Free energy of the spin-½ anisotropic XY ferromagnet in a field on the pyrochlore lattice with two types of bond at T = 4

The infinite pyrochlore lattice has sites A, B, C and D in each cell (x,y,z). With a bare letter meaning cell 0, the bonds of type 1 are the translates of A–B, A–C, A–D, B–C, B–D and C–D; those of type 2 are the translates of A–B(−1,0,0), A–C(0,−1,0), A–D(0,0,−1), B–C(1,−1,0), B–D(1,0,−1) and C–D(0,1,−1). Each site has Pauli matrices X, Y, Z, and H is the sum of −2 XᵢXⱼ − YᵢYⱼ over bonds of type 1, −XᵢXⱼ − (1/2) YᵢYⱼ over bonds of type 2 and −3 Zᵢ over sites. Bound f = −T ln tr e^(−H/T) per site.

Bounds are rounded outwards (lower ones down, upper ones up). Gaps and their scale Δ come from the printed numbers, and Δ is rounded up.

Cover the lattice with copies of a tile of N sites. The product of their Gibbs states gives Nf ≤ −T ln tr e^(−H_tile/T) + ⟨cut bonds⟩ (Gibbs–Bogoliubov). For a lower bound, put bonds related by H's symmetries in one class, and divide each coupling in the tile by the share of its class that the tiles keep. H is then the mean of that tiling's symmetric images, and as f is concave in H, Nf is at least the scaled tile's free energy.

The tile 1 = A, 2 = B, 3 = C, 4 = D has these levels.
even number of ↓: the characteristic polynomial has the factor E³ + 12E² − 156E − 1728, and the levels are −14.565, −9.685, 0 (×3), 6 (×2), 12.250
odd number of ↓: −9 − 3√5, 3 − √37 (×3), −9 + 3√5, 3 + √37 (×3)
With them unrounded, the trace is e^(3.93) + e^(3.64) + e^(2.42) + 3e^(0.77) + e^(0.57) + … ≈ 112.22, and the cut bonds average zero, so f ≤ −4.7204. It lacks a class of bond, and so gives no lower bound.

These are the bounds from the tiles found to keep the most squared coupling, with times that leave out that search.
N | bonds kept | f ≥ | f ≤ | time
4 | 6 of 12 | – | −4.7204 | 0.02 s
8 | 13 of 24 | −5.9643 | −4.7333 | 0.04 s

Now order the sites by z, then y, then x, then letter. Give each a shield, a few earlier sites, and let h be its bonds to earlier sites plus its field. By strong subadditivity, f is at least the mean over sites of ⟨h⟩ − T[S(site and shield) − S(shield)]. Each term alone is at least −T ln λmax(R), where R is e^(−h/T) traced over the site.
A has the earlier neighbours B(−1,0,0), C(0,−1,0), D(0,0,−1), and R has eigenvalues 2.659 (×2), 2.693 (×2), 2.735, 2.814, 3.294, 3.307. Its shield then grows by D(0,1,−1).
B has the earlier neighbours A, C(1,−1,0), D(1,0,−1), and R has eigenvalues 2.659, 2.673, 2.878, 2.952, 3.015, 3.123, 3.913, 3.934. Its shield then grows by D(0,1,−1).
C has the earlier neighbours B, A, D(0,1,−1), and R has eigenvalues 2.659, 2.693, 2.914, 2.941, 3.397, 3.492, 4.755, 4.790. Its shield then grows by D(0,2,−1).
D has the earlier neighbours C, B, A, and R has eigenvalues 2.878 (×2), 3.015 (×2), 3.228, 3.561, 5.861, 5.921. Its shield then grows by D(−1,0,0).
So −ln(3.307 × 3.934 × 4.790 × 5.921) gives f ≥ −5.92. The Markov entropy decomposition instead minimizes that mean over density matrices that agree wherever their images under H's symmetries overlap, with shields grown to k sites. Its gap to the best tiling's f ≤ −4.7333 is given relative to Δ = 2.45, the most that the best lower bound lets f lie below −T ln 2.
k | unknown averages | f ≥ | gap/Δ | time
3 | 75 | −5.2769 | 22% | 0.5 s
4 | 786 | −5.2181 | 20% | 4 s

These are some uncertified averages in the density matrices that attain those bounds, with a dash where none of them holds the sites.
average | k = 3 | k = 4
⟨XX⟩ on A, B | 0.710 | 0.739
⟨YY⟩ on A, B | 0.127 | 0.113
⟨XX⟩ on A, B(−1,0,0) | 0.665 | 0.668
⟨YY⟩ on A, B(−1,0,0) | 0.081 | 0.062
⟨Z⟩ on A | 0.351 | 0.346
⟨XX⟩ on A, D(0,1,−1) | 0.757 | 0.701
⟨XX⟩ on B(−1,0,0), D(0,1,−1) | – | 0.828
⟨XX⟩ on C(0,−1,0), D(0,1,−1) | – | 0.737
⟨XX⟩ on D(0,0,−1), D(0,1,−1) | – | 0.720

With translations as the only lattice symmetry, k = 3 gives −5.3890. For comparison, the high-temperature series −T ln 2 − (147/16)T⁻¹ − (81/8)T⁻² + (5387/128)T⁻³ is no bound. It is set beside the bounds on f here.
T | k = 3 ≥ | tiles ≤ | series
16 | −11.738 | −11.636 | −11.694
8 | −6.874 | −6.638 | −6.770
4 | −5.277 | −4.733 | −5.045
2 | −5.082 | −4.189 | −3.251
1 | −5.096 | −4.028 | 22.080